Bounds on Li₃⁷⁺ (line, R = 0.5 bohr) carried over from other molecules

Two electrons move in the continuum around fixed nuclei: Li(1), Li(2) and Li(3) lie on a line in that order, with spacing R, where R = 0.5. In atomic units Ĥ = h₁ + h₂ + 1/r₁₂, with h = −∇²/2 − 3/r_Li(1) − 3/r_Li(2) − 3/r_Li(3). Energies omit the nuclear repulsion, 2·9/0.5 + 9/1 = 45. The point group is D∞h, of whose rotations about the z axis only multiples of 45° are used to sort the states. How well do certified results for other charges and sizes bound the energy E of its lowest singlet and triplet, with no new integral?

Bounds are rounded outwards (lower ones down, upper ones up), with L/κ and its weighted sum rounded down. Percentages come from the printed numbers.

Let another molecule have the certified lower bound L, and fit on some of these centres when enlarged κ times. Scaling gives κT − ΣZ/r + 1/r₁₂ ≥ L/κ with its charges Z, where T is the kinetic energy. Averaging over equivalent placings shares those charges out. From a library of solved molecules of comparable charge and size, a linear program picks some, with weights w that use no more repulsion than Ĥ has (Σw ≤ 1), and leave a share t = 1 − Σwκ ≥ 0 of T. If charges totalling z are still missing, they and tT are bounded like a hydrogenic atom, which costs z²/t for singlets and 5z²/(8t) for triplets. Then E is at least Σ wL/κ less that cost. Each row names a molecule, its charges and the centres that it is put on, and κ is the first two centres' distance here over that in the molecule (rounded up if irrational).

singlets of diatomics | L | κ | Z at Li(1) | Z at Li(2) | L/κ | w
LiHe³⁺ (3, 2) on Li(2), Li(1) | −11.675 | 0.5/1 = 0.5 | 1 | 3 | −23.350 | 1/3
CBe⁸⁺ (6, 4) on Li(2), Li(1) | −54.199 | 0.5/0.4 = 1.25 | 2 | 6 | −43.360 | 1/3
C₂¹⁰⁺ (6, 6) on Li(1), Li(3) | −50.861 | 1/0.8 = 1.25 | 6 | 0 | −40.689 | 1/3
weighted sum |  | 1 | 3 | 3 | −35.7997 | 1

No charge is missing, so E ≥ −35.7997.

singlets of up to three centres | L | κ | Z at Li(1) | Z at Li(2) | L/κ | w
He₂H³⁺ (2, 1, 2) on Li(1), Li(2), Li(3) | −8.961 | 0.5/0.8 = 0.625 | 2 | 1 | −14.338 | 4/27
He₃⁴⁺ (2, 2, 2) on Li(1), Li(2), Li(3) | −12.533 | 0.5/0.8 = 0.625 | 2 | 2 | −20.053 | 8/27
Be₃¹⁰⁺ (4, 4, 4) on Li(1), Li(2), Li(3) | −52.743 | 0.5/0.4 = 1.25 | 4 | 4 | −42.195 | 14/27
BHe⁵⁺ (5, 2) on Li(2), Li(1) | −35.964 | 0.5/0.25 = 2 | 1 | 5 | −17.982 | 1/27
weighted sum |  | 1 | 3 | 3 | −30.6107 | 1

No charge is missing, so E ≥ −30.6107. From above, the library's best singlet trial function for this shape, that of He₃⁴⁺ (2, 2, 2) on Li(1), Li(2), Li(3), with κ = 0.625, has T ≤ 5.332, 1/r₁₂ ≤ 1.258 and Σ1/r ≥ 2.733 at Li(1)/Li(3) and 4.093 at Li(2), so E ≤ 5.332/0.625² + (1.258 − 6·2.733 − 3·4.093)/0.625 ≤ −30.220.

triplets of diatomics | L | κ | Z at Li(1) | Z at Li(2) | L/κ | w
LiHe³⁺ (3, 2) on Li(2), Li(1) | −9.863 | 0.5/1 = 0.5 | 1 | 3 | −19.726 | 1/3
CBe⁸⁺ (6, 4) on Li(2), Li(1) | −43.030 | 0.5/0.4 = 1.25 | 2 | 6 | −34.424 | 1/3
C₂¹⁰⁺ (6, 6) on Li(1), Li(3) | −49.728 | 1/0.8 = 1.25 | 6 | 0 | −39.783 | 1/3
weighted sum |  | 1 | 3 | 3 | −31.3110 | 1

No charge is missing, so E ≥ −31.3110.

triplets of up to three centres | L | κ | Z at Li(1) | Z at Li(2) | L/κ | w
LiHe₂⁵⁺ (2, 3, 2) on Li(1), Li(2), Li(3) | −16.667 | 0.5/0.6 = 5/6 | 2 | 3 | −20.001 | 0.2
LiHe₂⁵⁺ (3, 2, 2) on Li(1), Li(2), Li(3) | −16.356 | 0.5/0.6 = 5/6 | 2.5 | 2 | −19.628 | 0.4
Be₃¹⁰⁺ (4, 4, 4) on Li(1), Li(2), Li(3) | −46.184 | 0.5/0.4 = 1.25 | 4 | 4 | −36.948 | 0.4
weighted sum |  | 1 | 3 | 3 | −26.6306 | 1

No charge is missing, so E ≥ −26.6306. From above, the library's best triplet trial function for this shape, that of He₃⁴⁺ (2, 2, 2) on Li(1), Li(2), Li(3), with κ = 0.625, has T ≤ 6.344, 1/r₁₂ ≤ 0.805 and Σ1/r ≥ 2.940 at Li(1)/Li(3) and 3.262 at Li(2), so E ≤ 6.344/0.625² + (0.805 − 6·2.940 − 3·3.262)/0.625 ≤ −26.352.

Solving this system directly shows the losses. In brackets is each bound's distance from the direct upper bound, relative to the ionization energy (the ion's ground energy, from a separate trial function, less this level's upper bound: −16.214 + 30.262 = 14.048 for ¹Σg⁺, −16.214 + 26.388 = 10.174 for ³Σu⁺):

spin | direct enclosure | direct, without electron repulsion | carried lower bounds | carried upper bound
singlet | [−30.26273067, −30.26272404] | −32.432 (15%) | −35.7997 (39%), −30.6107 (2.5%) | −30.220 (0.30%)
triplet | [−26.38812617, −26.38811758] | −27.693 (13%) | −31.3110 (48%), −26.6306 (2.4%) | −26.352 (0.35%)

The carried bounds alone put the triplet at least 3.5894 above the singlet.